Choosing moments to bound the energy of oxamide in the Hubbard model

The molecule is C₂H₄N₂O₂, with the SMILES NC(=O)C(N)=O. Its six heavy atoms, numbered in that order, have one π orbital each, and the five bonds are 1–2–3, 4–5, 2–4 and 4–6. The Hamiltonian is H = −t Σ hᵢⱼ + Σ εᵢnᵢ + U Σ nᵢ↑nᵢ↓, where hᵢⱼ = Σσ (c†ᵢσ cⱼσ + h.c.) hops along a bond. Here t = 1 and U = 3, so energies are in units of t. The site energy εᵢ is −3 on nitrogens 1 and 5, −1 on oxygens 3 and 6, and 0 elsewhere.

E₀ is the lowest energy of this finite lattice model with eight π electrons. Which of 11 families of constraints raise a lower bound on it most cheaply?

Bounds are rounded outwards (lower ones down, upper ones up), and in the table of candidates, shares between 1.5% and 2% are rounded down. Unless stated otherwise, gaps and percentages come from the printed numbers.

The Hückel levels are −3.481, −3.262, −1.689, −1.340, 0.170 and 1.602, so eight free electrons close a shell below a gap of 1.510, at a total of −19.54. With the interaction, the best determinant found, which breaks spin symmetry with |n↑ − n↓| up to 0.61, gives E₀ ≤ −10.69236, and a numerical eigenvector of spin 0 over 225 determinants gives E₀ ≤ −11.20768. Their difference, 0.51532, serves as the correlation energy.

A ground state makes the matrix ⟨A†B⟩ positive semidefinite for A, B in any list of operators, and has ⟨A†(Σnᵢ − 8)⟩ = 0, so the least ⟨H⟩ under these conditions is a lower bound. The first list has 1, cᵢσ, nᵢ, nᵢ↑nᵢ↓, cᵢ↑cᵢ↓, the spins Sᵢ and their adjoints. Averaging over spin rotations and the symmetry (1↔5, 2↔4, 3↔6) leaves 66 unknown moments, and the bound is −13.07997. No state has the optimal moments found. They make atom 2 empty, single and double with probabilities p₀ = 0.000, p₁ = 1.000 and p₂ = 0.000, for which Cauchy–Schwarz limits √(⟨h₁₂⟩² + ⟨h₂₃⟩² + ⟨h₂₄⟩²) to √(8p₁)(√p₀ + √p₂) = 0.00, yet they have √(0.604² + 1.721² + 0.803²) = 1.99.

At atom 2 the equations of motion are
  [c₂↑, H] = −c₁↑ − c₃↑ − c₄↑ + 3n₂↓c₂↑,
  [n₂↓c₂↑, H] = 3n₂↓c₂↑ − (n₂↓c₁↑ − S⁻₂c₁↓ + c†₁↓c₂↑c₂↓) − (n₂↓c₃↑ − S⁻₂c₃↓ + c†₃↓c₂↑c₂↓) − (n₂↓c₄↑ − S⁻₂c₄↓ + c†₄↓c₂↑c₂↓).
They suggest some of these 11 candidates, each taken together with adjoints, spin-rotated images and i ↔ j:
- Hubbard operators: nᵢ↓cᵢ↑ on the 6 atoms
- hops: Σσ c†ᵢσ cⱼσ on the 5 bonds
- singlet pairs: cᵢ↑cⱼ↓ − cᵢ↓cⱼ↑ on the 5 bonds
- spin-dressed electrons: Sᶻᵢcⱼ↑ + S⁻ᵢcⱼ↓ on the 5 bonds
- pair-dressed holes: c†ⱼ↓cᵢ↑cᵢ↓ on the 5 bonds
- electron triples: cᵢ↑cᵢ↓cⱼ↑ on the 5 bonds
- spin twists: Sᵢ×Sⱼ on the 5 bonds
- distant spin dressings: Sᶻᵢcₖ↑ + S⁻ᵢcₖ↓ on the 6 pairs i, k two bonds apart
- distant hops: c†ᵢσ cₖσ′ on the 6 pairs i, k two bonds apart
- two-site density matrices: ρ ⪰ 0 on the 5 bonds
- four-site density matrices: ρ ⪰ 0 on the 6 connected sets of four

Each round tries every candidate left. The table gives the share of the remaining gap that it closes, and in brackets the moments that it adds. Of those that close at least 2% and a third of the round's largest share, the best per added moment is kept. A row ends when its family is kept. We stop after six rounds. Figures for sets whose bounds aren't printed use unrounded values.

candidate | round 1 | round 2 | round 3 | round 4 | round 5 | round 6
Hubbard operators | 92% (24) | 83% (16)
hops | 48% (37) | 34% (32) | 0% (32) | 0.4% (32) | 7% (26) | 9% (20)
singlet pairs | 50% (21) | 32% (16) | 1.9% (16) | 0% (16) | 0% (16) | 7% (7)
spin-dressed electrons | 0% (47) | 59% (39) | 71% (59)
pair-dressed holes | 63% (41) | 38% (36) | 41% (56) | 34% (75) | 38% (96)
electron triples | 0% (37) | 1% (31) | 0% (31) | 0% (28) | 0% (28) | 11% (10)
spin twists | 0% (6) | 12% (6) | 0% (6) | 10% (6) | 0% (6) | 0% (6)
distant spin dressings | 0% (63) | 9% (63) | 33% (72) | 61% (104)
distant hops | 1% (69) | 15% (69) | 0.3% (63) | 12% (53) | 5% (47) | 6% (44)
two-site density matrices | 53% (8)
four-site density matrices | 99% (2448) | 98% (2440) | 98% (2424) | 95% (2365) | 97% (2288) | 97% (2200)

round | added | moments | largest block | seconds for the kept set | E₀ ≥ | gap/correlation energy
1 | two-site density matrices | 74 | 6 | 0.1 | −12.09270 | 172%
2 | Hubbard operators | 90 | 6 | 0.09 | −11.35753 | 29%
3 | spin-dressed electrons | 149 | 11 | 0.1 | −11.25116 | 8.4%
4 | distant spin dressings | 253 | 17 | 0.2 | −11.22482 | 3.3%
5 | pair-dressed holes | 349 | 22 | 0.3 | −11.21826 | 2.1%
6 | four-site density matrices | 2549 | 22 | 39 | −11.20797 | 0.056%

The spin-dressed electrons work together with the two-site density matrices: they raise the bound by under 0.001 in round 1, but by 0.525 in round 2. Once the Hubbard operators are in, the gain from four-site density matrices falls from 0.868 to 0.147. Leaving one family out of the final set multiplies its gap by 1.00 (two-site density matrices), 2.8 (Hubbard operators), 3.3 (spin-dressed electrons), 4.1 (distant spin dressings), 1.92 (pair-dressed holes) and 36 (four-site density matrices).

Here are some uncertified moments of the optima found, beside the symmetry-averaged trial state's. Some spin correlations are left out.

moment | round 1 | round 2 | round 6 | trial state
⟨n₁⟩ | 1.903 | 1.877 | 1.872 | 1.872
⟨n₂⟩ | 0.964 | 0.942 | 0.916 | 0.916
⟨n₃⟩ | 1.133 | 1.181 | 1.212 | 1.212
⟨n₁↑n₁↓⟩ | 0.904 | 0.878 | 0.874 | 0.874
⟨n₂↑n₂↓⟩ | 0.062 | 0.116 | 0.120 | 0.120
⟨n₃↑n₃↓⟩ | 0.166 | 0.217 | 0.256 | 0.256
⟨h₁₂⟩ | 0.619 | 0.707 | 0.718 | 0.718
⟨h₂₃⟩ | 1.320 | 1.394 | 1.475 | 1.475
⟨h₂₄⟩ | 1.320 | 0.799 | 0.664 | 0.664
⟨S₁·S₂⟩ | – | – | −0.049 | −0.049
⟨S₂·S₃⟩ | – | – | −0.416 | −0.416
⟨S₂·S₄⟩ | – | – | −0.080 | −0.080

The mean occupations per one-electron orbital, each rounded on its own, are:

level | round 1 | round 2 | round 6 | trial state
−3.481 | 1.964 | 1.981 | 1.970 | 1.970
−3.262 | 1.997 | 1.990 | 1.982 | 1.982
−1.689 | 1.733 | 1.881 | 1.879 | 1.879
−1.340 | 1.993 | 1.696 | 1.821 | 1.821
0.170 | 0.303 | 0.359 | 0.229 | 0.228
1.602 | 0.010 | 0.093 | 0.119 | 0.119

With the multipliers checked in interval arithmetic, the families kept give −11.20797 ≤ E₀ ≤ −11.20768.